Rydberg blockade on a 10-site patch of the maple-leaf lattice, at detuning Δ = 1

10 atoms sit on a triangular grid of spacing 1 (dots are empty):
   .   .   .   1
 .   .   .   2
   .   .   3   4
 5   6   7   8
   .   9   .   .
 .   .  10   .
A radius of 1.3 blockades 13 pairs: 1–2, 2–3, 2–4, 3–4, 3–7, 3–8, 4–8, 5–6, 6–7, 6–9, 7–8, 7–9, 9–10. No such pair may be doubly excited. In units of half the Rabi frequency, H = −Σ σˣᵢ − Δk on the allowed configurations, where k counts excited atoms and Δ = 1. Bound the lowest energy E₀.

Bounds, including those on Hψ/ψ, ⟨k⟩ and the cliques' levels, are rounded outwards (lower ones down, upper ones up). Widths come from the printed bounds.

Keeping the blockade only inside the cliques {1,2}, {3,4,8}, {5}, {6,7,9}, {10} enlarges the space, which can only lower the energy. Each clique is then a superatom whose drive grows as √size, with lowest level −(1 + √(1 + 4×3))/2 > −2.303, −(1 + √(1 + 4×2))/2 = −2 and −(1 + √(1 + 4×1))/2 > −1.619, so E₀ ≥ −2×2.303 − 2 − 2×1.619 = −9.844.

Off-diagonal elements are ≤ 0, so E₀ ≥ min Hψ/ψ for any ψ > 0 (Barta). The N(k) configurations with k excitations leave at most F(k) atoms free to be excited. Take ψ = 1ᵏ. Then Hψ/ψ (last column) is lowest for an excited set that leaves the most free:
k | N | such a set | its free atoms | F | −k − k − F ≥
0 | 1 | {} | {1…10} | 10 | −10
1 | 10 | {1} | {3…10} | 8 | −10
2 | 32 | {1,5} | {3,4,7,8,9,10} | 6 | −10
3 | 39 | {1,5,10} | {3,4,7,8} | 4 | −10
4 | 17 | {1,4,5,7} | {10} | 1 | −9
5 | 1 | {1,4,5,7,10} | {} | 0 | −10
So this ψ gives E₀ ≥ −10.00. From above, ψ = 1ᵏ weights the rows by N×1ᵏ ≈ 1, 10, 32, 39, 17, 1. The unrounded weights give ⟨k⟩ ≥ 2.640, so E₀ ≤ −(1 + 2/1)⟨k⟩ ≤ −7.92.

Now let ψ be any function of k. Barta gives E₀ ≥ −9.69 if every ratio r(k) = ψ(k+1)/ψ(k) has F(k)r(k) ≤ 9.69 − k − k/r(k−1). Rounding each down:
  r(0) = 9.69/10 → 0.969
  r(1) = (9.69 − 1 − 1/0.969)/8 → 0.957
  r(2) = (9.69 − 2 − 2/0.957)/6 → 0.933
  r(3) = (9.69 − 3 − 3/0.933)/4 → 0.868
  r(4) = (9.69 − 4 − 4/0.868)/1 → 1.081
and finally 9.69 − 5 − 5/1.081 ≈ 0.065 ≥ 0. This is a tridiagonal eigenproblem with squared off-diagonals (k+1)F(k) = 10, 16, 18, 16, 5. Rayleigh's upper bound replaces F(k) by its mean (k+1)N(k+1)/N(k), giving 10, 2²×32/10 ≈ 12.8, 3²×39/32 ≈ 11.0, 4²×17/39 ≈ 6.97, 5²×1/17 ≈ 1.47.

Or each excited atom brings its own factor:
atoms | neighbours | factor | true occupation ≈
1 | 1: {2} | 1.22 | 0.65
5, 10 | 5: {6} | 1.27 | 0.64
2 | 2: {1,3,4} | 0.72 | 0.04
4 | 4: {2,3,8} | 1.11 | 0.48
6, 9 | 6: {5,7,9} | 0.62 | 0.05
8 | 8: {3,4,7} | 0.72 | 0.08
3 | 3: {2,4,7,8} | 0.51 | 0.05
7 | 7: {3,6,8,9} | 1.11 | 0.44
Of the 100 configurations, none is worse than the first of these three:
  {1,4,5,7,10} excited, none free: −5 − 1/1.22 − 2/1.11 − 2/1.27 ≥ −9.197
  {1,3,5,9} excited, none free: −4 − 1/1.22 − 1/0.51 − 1/1.27 − 1/0.62 ≥ −9.181
  {2,5,8,9} excited, none free: −4 − 2/0.72 − 1/1.27 − 1/0.62 ≥ −9.179
So E₀ ≥ −9.197, against −10.00 with one factor.

Barta's and Rayleigh's bounds, each optimized separately, with parameters counted after symmetry and widths relative to the 3.3859 that driving provably gains below −5:
  ψ(k), from the two tridiagonal eigenvalues (5 parameters): [−9.6841, −7.9620], 51%
  a factor per excited atom (8 parameters): [−9.1831, −8.3508], 25%
  × a function of k (12 parameters): [−8.7784, −8.3596], 12%
  × a factor per free atom (18 parameters): [−8.4590, −8.3833], 2.2%
  × pair factors at distance 2 in the blockade graph (21 parameters): [−8.4515, −8.3834], 2.0%
  eigenvector (all 100 configurations): [−8.3860, −8.3859]

Elsewhere ψ(k) gives [−2.25, −2.11] at Δ = −4, [−6.98, −5.70] at Δ = 0, [−13.07, −11.25] at Δ = 2 and [−100.26, −100.07] at Δ = 20. For large Δ the ends approach −5Δ − 5/Δ and −5Δ − 1.47/Δ.